An electron and a repulsive charge in a spherical cavity with a harmonic potential: Temple and Lehmann bounds

In effective atomic units, H = −½∇² + 1/r + 32r² acts in the 3D continuum region r < 0.5, with ψ = 0 at r = 0.5. Enclose E, the lowest level with ℓ = 0. Levels are counted within that sector.

Bounds, including intermediate ones, are rounded outwards (lower ones down, upper ones up). Gaps and percentages come from the printed numbers.

If E < ρ ≤ E₂, the second level, then (H − E)(H − ρ) ≥ 0. That gives Temple's E ≥ ⟨H⟩ − variance/(ρ − ⟨H⟩) whenever ⟨H⟩ < ρ. Since 1/r + 32r² ≥ 6, and the second level without it is at least 78.95, E₂ ≥ 84.95. Rounding down, take ρ = 84.

Put r = ½x and write the radial function as f(x). On 0 < x < 1,
  Hf = [−2x f″ − 4f′ + (2 + 8x³)f]/x.
The measure is x² dx, and f needs f(1) = 0. The first three basis functions are
  f₁ = 1 − x,  Hf₁ = 6/x − 2 + 8x² − 8x³
  f₂ = x − x²,  Hf₂ = −4/x + 14 − 2x + 8x³ − 8x⁴
  f₃ = x² − x³,  Hf₃ = −12 + 26x − 2x² + 8x⁴ − 8x⁵
i, j | ⟨fᵢ, fⱼ⟩ | ⟨fᵢ, Hfⱼ⟩ | ⟨Hfᵢ, Hfⱼ⟩
1, 1 | 1/30 | 191/210 | 9236/315
1, 2 | 1/60 | 47/105 | 4037/315
2, 2 | 1/105 | 209/630 | 70078/3465
1, 3 | 1/105 | 167/630 | 38992/3465
2, 3 | 1/168 | 76/315 | 9563/495
3, 3 | 1/252 | 79/396 | 199156/9009

Alone, f₁ has ⟨H⟩ = 191/7 ≈ 27.286 and variance 135.1. Subtracting 135.1/56.71 ≈ 2.382 gives E ≥ 24.90.
The 2×2 secular equation 21ε² − 2540ε + 53644 = 0 has roots 27.267 and 93.687 (rounded up), so E ≤ 27.267. Lehmann's vector, which maximizes the Temple bound, is near
  f = 3f₁ + f₂ = 3 − 2x − x²,
  Hf = 14/x + 8 − 2x + 24x² − 16x³ − 8x⁴,
with ⟨H⟩ = 3529/129 ≈ 27.357 and variance 133.1. Subtracting 133.1/56.64 ≈ 2.350 gives E ≥ 25.00.
The 3×3 secular equation ε³ − 336.7576ε² + 28567.76ε − 543537.1 ≈ 0 has roots 26.844, 93.614 and 216.31 (rounded up), so E ≤ 26.844. Lehmann's vector is near
  f = 6f₁ + 10f₂ − 9f₃ = 6 + 4x − 19x² + 9x³,
  Hf = −4/x + 236 − 254x + 66x² + 32x³ − 152x⁴ + 72x⁵,
with ⟨H⟩ = 883349/32901 ≈ 26.8487 and variance 1.078. Subtracting 1.078/57.15 ≈ 0.0189 gives E ≥ 26.8298.

More polynomials close the gap, which is given relative to Δ = E₂ − E ≈ 60.9:
functions | Ritz upper | Temple with Ritz's vector | Lehmann lower | gap/Δ | seconds
1 | 27.3 | 24.9 | 24.9 | 0.039 | 0.001
2 | 27.3 | 24.9 | 25.0 | 0.038 | 0.003
3 | 26.844 | 26.812 | 26.830 | 2.3e-4 | 0.004
4 | 26.843 | 26.815 | 26.830 | 2.1e-4 | 0.004
6 | 26.841401 | 26.841340 | 26.841375 | 4.3e-7 | 0.008
8 | 26.841399884 | 26.841399836 | 26.841399866 | 3.0e-10 | 0.01

The lower bound that each floor gives, with three functions (the last is min Hψ/ψ for a polynomial with one node):
floor | ρ | Lehmann
potential's minimum | 84.95 | 26.8306
local energy | 87.6 | 26.8315
At ρ = 84, raising the lower bound from 26.830 to 26.841399866 closes 81% of the 3-function gap.

The sector's lowest level of H + gr² is concave in g, with slope ⟨r²⟩. Local-energy bounds put it above 27.5554 at g = 10, above 26.1206 at g = −10 and below 26.8414 at g = 0. The two chords give 0.07140 ≤ ⟨r²⟩ ≤ 0.07208.